Band bottom of a tetragonal array of quantum dots with space group P4₁22

A particle in the infinite continuum has H = −∇²/(4π²) + V. The cell is spanned by perpendicular vectors of lengths 1, 1 and 1.5. With centres in fractional coordinates, V = −6 in balls of radius 0.22 centred at (0.15, 1/2, 3/4), (1/2, 0.15, 0), (1/2, 0.85, 1/2) and (0.85, 1/2, 1/4); and V = 0 elsewhere. Bound its least energy E₀.

Bounds are rounded outwards (lower ones down, upper ones up), and each term in a sum's upper bound is rounded up. Percentage widths come from the printed numbers.

The balls fill f = 4×(4π/3)×0.22³/1.5 ≈ 0.11894 of the cell. So ⟨V⟩ ≈ −0.7136, its variance is σ² ≈ 3.773, and −6 ≤ E₀ ≤ −0.71. Wave vectors are listed in the reciprocal basis, so exp(2πi G·r) is periodic for integers G = (h, j, l), and |G|² = h² + j² + (4/9)l². The ground state is periodic, and every wave but the constant has kinetic energy t = |G|² ≥ 4/9. Temple's bound fails, since 4/9 − 6 doesn't exceed ⟨V⟩. Capping all those t at 4/9 lowers H to 4/9 + V minus 4/9 times the projector on the constant. So E is a lower bound if 4/9 + V − E is positive, with harmonic mean at least 4/9. At E = −5.62 that mean is 1/(0.11894/(4/9 − 0.38) + 0.88106/(4/9 + 5.62)) ≈ 0.502.

The Fourier coefficients are V(G) = V f F S, where F = 3(sin x − x cos x)/x³ at x = 2π|G| × radius, and S is the mean of exp(−2πi G·r) over the centres. Let w sum |V(G)|² over a set of equivalent G, so that by Parseval the w total σ². Among the first shells, it vanishes for (0, 0, 1), (0, 0, 2) and (1, 1, 2). Off the constant, H ≥ t − 6, so by the Schur complement any E below −50/9 with Σ w/(t − 6 − E) ≤ ⟨V⟩ − E is a lower bound. Try E = −5.56, with F and w calculated from unrounded values:

G | count | t | x | F | S | w | w/(t − 0.44) ≤
(1, 0, 0) | 4 | 1 | 1.38 | 0.822 | −0.206 | 0.0584 | 0.105
(1, 0, 1) | 8 | 13/9 | 1.66 | 0.750 | 0.405 | 0.3749 | 0.374
(1, 1, 0) | 4 | 2 | 1.95 | 0.666 | −0.588 | 0.3126 | 0.201
(1, 1, 1) | 8 | 22/9 | 2.16 | 0.604 | −0.405 + 0.405i | 0.4871 | 0.244
(1, 0, 2) | 8 | 25/9 | 2.30 | 0.561 | −0.794 | 0.8068 | 0.346

The remaining 1.733, or 46% of σ², has t ≥ 4 and adds at most 0.487. The total, 1.757, is under ⟨V⟩ − E ≥ 4.846, so E₀ ≥ −5.56, which beats −5.62.

In real space, cut out a ball of radius 0.31 around each dot, with a free (Neumann) wall, which can only lower the energy. These don't overlap, and H ≥ 0 between them. At E = −3.44 the radial solution sin(qr)/r has q ≈ 10.053, no node, and u′/u ≈ −12.04 at r = 0.22. The outer solution, with decay rate 11.654 and no slope at the wall, has the lower value −12.05 there. Joined, they make a positive u with Hu ≥ Eu, so E₀ ≥ −3.44, which is better than −5.56.

Now keep all waves below t = Λ, and write [g] for a function's matrix in them. Schur's bound subtracts ([V²] − [V]²)/(Λ − 6 − E) from [V]. Capping the kinetic energy at Λ replaces [V] by [1/(Λ + V − E)]⁻¹ − Λ + E, since a positive g is at least [1/g]⁻¹. Either way, E is a lower bound if t plus that matrix has no eigenvalue below E.

waves | Λ | Ritz (upper) | Schur | capped | width/(⟨V⟩ − E₀) | time
1 | 4/9 | −0.71 | −6.24 | −5.62 | 206% | 5 ms
17 | 2 | −1.22 | −5.88 | −4.40 | 133% | 8 ms
45 | 4 | −2.19 | −4.93 | −3.67 | 62% | 16 ms
145 | 76/9 | −2.96 | −3.50 | −3.27 | 13% | 0.1 s
375 | 16 | −3.074 | −3.199 | −3.175 | 4.2% | 0.96 s
1009 | 265/9 | −3.100 | −3.141 | −3.136 | 1.5% | 13 s

So −3.136 ≤ E₀ ≤ −3.100. The table's percentages take ⟨V⟩ − E₀ as 2.3864. From 145 waves on, the width falls about as Λ^−1.7. The Ritz state has kinetic energy 1.9, and 84% of its weight in the balls, which fill 12%.

Second-order perturbation theory has Σw/t ≈ 0.058 + 0.260 + 0.156 + 0.199 + 0.290, plus at most 0.434. Its energy, in [−2.12, −1.67], is provably too high.

At other strengths:

V scaled by | ⟨V⟩ | capped, one wave | E₀ from 375 waves
−1 | 0.71 | 0.04 | [0.258, 0.274]
0.25 | −0.18 | −1.13 | [−0.286, −0.279]
1 | −0.71 | −5.62 | [−3.175, −3.074]
4 | −2.85 | −23.61 | [−20.38, −19.94]